Exact dimer ground states of the spin-2 diamond chain

Each cell n ∈ ℤ has spins aₙ, bₙ and cₙ of length 2 (ħ = 1), in that order. With Tₙ = aₙ + bₙ,

H = D + λV, D = Σₙ 0.5 Tₙ², V = Σₙ [cₙ·Tₙ₊₁ + cₙ·Tₙ].

Singlets on these dimers have energy 0. Bracket the range −λ₋ ≤ λ ≤ λ₊ in which no state is lower.

If C is a spin, or a sum of spins, outside a dimer of total spin T, and has length at most ℓ, then −r T²/2 ≤ C·T ≤ ℓ T²/2, with r = 1 for ℓ = ½ and ℓ + 1 otherwise, the triplet being the worst case. H ≥ 0 as long as each dimer's term in D pays for its terms in λV.

For λ > 0, the terms of V, grouped by dimer, obey (cₙ₋₁ + cₙ)·Tₙ ≥ −5 Tₙ²/2, so λ₊ ≥ 1/5.

Any state with ⟨λV⟩ < 0 wins once |λ| > ⟨D⟩/|⟨V⟩|. Trial states that gained little or nothing are left out. As a product state that repeats every two cells, couple a₁ with b₁ to a singlet, so that ⟨a₁·b₁⟩ = −6; likewise c₁ with a₂; likewise b₂ with c₂. Per cell this has ⟨D⟩ = 3 and ⟨V⟩ = −6, so λ₊ ≤ 1/2. The best state of a finite run, with singlets and unpolarized lone spins elsewhere, gives λ₊ ≤ 1/3 on a₁b₁c₁ (total spin 1) and 1/5 on c₁…c₂ (3). So λ₊ = 1/5 exactly. The upper bound comes from the finite run c₁…c₂, by a separate certificate that is not printed.

For λ < 0, the terms of −V, grouped by dimer, obey −(cₙ₋₁ + cₙ)·Tₙ ≥ −4 Tₙ²/2, so λ₋ ≥ 1/4.

As a product state that repeats every cell, point a₁, b₁, c₁ up. Per cell this has ⟨D⟩ = 10 and ⟨V⟩ = 16, so λ₋ ≤ 5/8 ≈ 0.6250. Finite runs give λ₋ ≤ 1/2 on a₁b₁c₁ (total spin 3) and 1/4 on c₁…c₂ (5). So λ₋ = 1/4 exactly. The upper bound comes from the finite run c₁…c₂, by a separate certificate that is not printed.